A dilute three-dimensional Bose gas with a hard core and two repulsive steps

Spinless bosons fill space, with ħ = mass = 1 and a pair potential v(r) that is infinite for r < 0.4, 36 up to r = 0.5, 9 up to r = 1 and 0 beyond. We bound the ground-state energy per particle, e, in the thermodynamic limit, at the densities n = 0.0001, n = 5×10⁻⁸, n = 10⁻¹⁰ and n = 10⁻¹⁷.

Bounds on e are rounded outwards (lower ones down, upper ones up), and the gaps between them come from the printed numbers. Each k² is rounded down.

Solve ∇²f = vf outwards, with sinh(κr)/r and cosh(κr)/r, κ = √v: κ = 6 gives f′/f = 9.172 at r = 0.5 and κ = 3 gives f′/f = 2.1773 at r = 1. Matching 1 − a/r gives the scattering length a = 2.1773/3.1773 = 0.6853. Energies marked * are in units of the dilute limit, 2πna.

Dyson's lemma. If −∇²f + vf = k²f has f > 0 and f′ ≥ 0 up to R, then integrating along rays in the other particles' Voronoi cells gives H ≥ k²X/2, where X counts the particles with a neighbour within R. The others form a packing, so their share is at most √2/(nR³) (Hales), and e ≥ k²(1 − share)/2.

From above, take such an f with f′(b) just above 0, scaled to 1 from b on. Its product over pairs has e = (n/2)∫g(v − ½∇²ln f) (Jackson–Feenberg). The bracket is nonnegative, and as f ≤ 1 the pair distribution obeys g ≤ f²/(1 − h)², with h = n∫(1 − f²). So e ≤ e₂/(1 − h)², where e₂ = (n/2)∫(f′² + vf²).

Quantity | n = 0.0001 | n = 5×10⁻⁸ | n = 10⁻¹⁰ | n = 10⁻¹⁷
na³ | 0.0000322 | 1.61×10⁻⁸ | 3.22×10⁻¹¹ | 3.22×10⁻¹⁸
R | 30 | 370 | 3200 | 700000
k² | 0.0000793 | 4.07×10⁻⁸ | 6.27×10⁻¹¹ | 5.99×10⁻¹⁸
packed share | 0.524 | 0.558 | 0.432 | 0.412
e* ≥ | 0.0438 | 0.0417 | 0.0413 | 0.0408
b | 10 | 150 | 1000 | 200000
h | 0.01787 | 0.00194 | 0.000173 | 6.91×10⁻⁷
e₂* | 1.08836 | 1.0055 | 1.0008 | 1.0000
e* ≤ | 1.1284 | 1.0095 | 1.0012 | 1.0001

Cells (Lieb–Yngvason). In Neumann cells of side ℓ, keep a share η of the kinetic energy, with gap Δ = ηπ²/(2ℓ²), and turn the rest into UX, with U = (1 − η)k²/2. In the constant state |0⟩ of p particles, let q be the chance that a pair is within R, and q₀ ≤ 1 its value without walls. Then ⟨X⟩ ≥ x = p(q/q₀)(1 − (1 − q₀)^(p−1)), and counting pairs gives ⟨X²⟩/⟨X⟩ ≤ w = min(p, p(p − 1)q[2 + (p − 2)(4q₀ + (p − 3)q)]/x). Since X ≥ X|0⟩⟨0|X/⟨X⟩, the cell's energy Eₚ is at least the smaller root of E² − (Δ + Uw)E + ΔUx, and E₁ = 0. If Eₚ ≥ μp − c up to a p at which Eₚ ≥ μp, superadditivity extends that to all p, and e ≥ μ − c/(nℓ³). The tables show a few p, and their x, w and Eₚ* use unrounded inputs.

n = 0.0001: ℓ = 28, R = 11, k² = 0.00173 and η = 0.37 give Δ* = 5.41, U* = 1.27 and q = 0.1561. Take μ* = 0.2857.
p | 2 | 4 | 6
x | 0.3122 | 1.438 | 2.835
w | 2.000 | 4.000 | 6.000
Eₚ* | 0.2789 | 1.044 | 1.720
Eₚ* − μ*p | −0.2925 | −0.0988 | 0.0058
The worst of all p ≤ 6 is p = 2, so e* ≥ 0.2857 − 0.2925/2.1952, which certifies 0.152.

n = 5×10⁻⁸: ℓ = 430, R = 100, k² = 0.00000208 and η = 0.24 give Δ* = 29.8, U* = 3.67 and q = 0.03996. Take μ* = 0.6271.
p | 2 | 4 | 8 | 11
x | 0.07993 | 0.4547 | 1.914 | 3.487
w | 2.000 | 2.638 | 5.220 | 8.539
Eₚ* | 0.2369 | 1.303 | 4.731 | 7.048
Eₚ* − μ*p | −1.0173 | −1.2054 | −0.2858 | 0.1499
The worst of all p ≤ 11 is p = 4, so e* ≥ 0.6271 − 1.2054/3.97535, which certifies 0.323.

n = 10⁻¹⁰: ℓ = 4600, R = 700, k² = 6×10⁻⁹ and η = 0.16 give Δ* = 86.7, U* = 5.85 and q = 0.01236. Take μ* = 1.001.
p | 2 | 5 | 10 | 19 | 27
x | 0.02472 | 0.2418 | 1.049 | 3.737 | 7.251
w | 2.000 | 2.302 | 3.356 | 7.203 | 13.04
Eₚ* | 0.1277 | 1.240 | 5.267 | 16.94 | 27.06
Eₚ* − μ*p | −1.8743 | −3.765 | −4.743 | −2.079 | 0.033
The worst of all p ≤ 27 is p = 10, so e* ≥ 1.001 − 4.743/9.7336, which certifies 0.513.

n = 10⁻¹⁷: ℓ = 1.9×10⁶, R = 97000, k² = 2.25×10⁻¹⁵ and η = 0.045 give Δ* = 1430, U* = 25.0 and q = 0.0005259. Take μ* = 1.672.
p | 2 | 34 | 69 | 178 | 286
x | 0.001052 | 0.5848 | 2.422 | 15.78 | 39.65
w | 2.000 | 2.616 | 4.559 | 19.52 | 48.55
Eₚ* | 0.02536 | 14.09 | 58.17 | 362.2 | 746.3
Eₚ* − μ*p | −3.31864 | −42.758 | −57.198 | 64.584 | 268.108
The worst of all p ≤ 286 is p = 69, so e* ≥ 1.672 − 57.198/68.59, which certifies 0.838.

Result | n = 0.0001 | n = 5×10⁻⁸ | n = 10⁻¹⁰ | n = 10⁻¹⁷
e* ≥, cells reoptimized for Temple's Ux(Δ − Uw)/(Δ − Ux) | 0.125 | 0.287 | 0.496 | 0.836
best gap/upper bound | 87% | 68% | 49% | 16%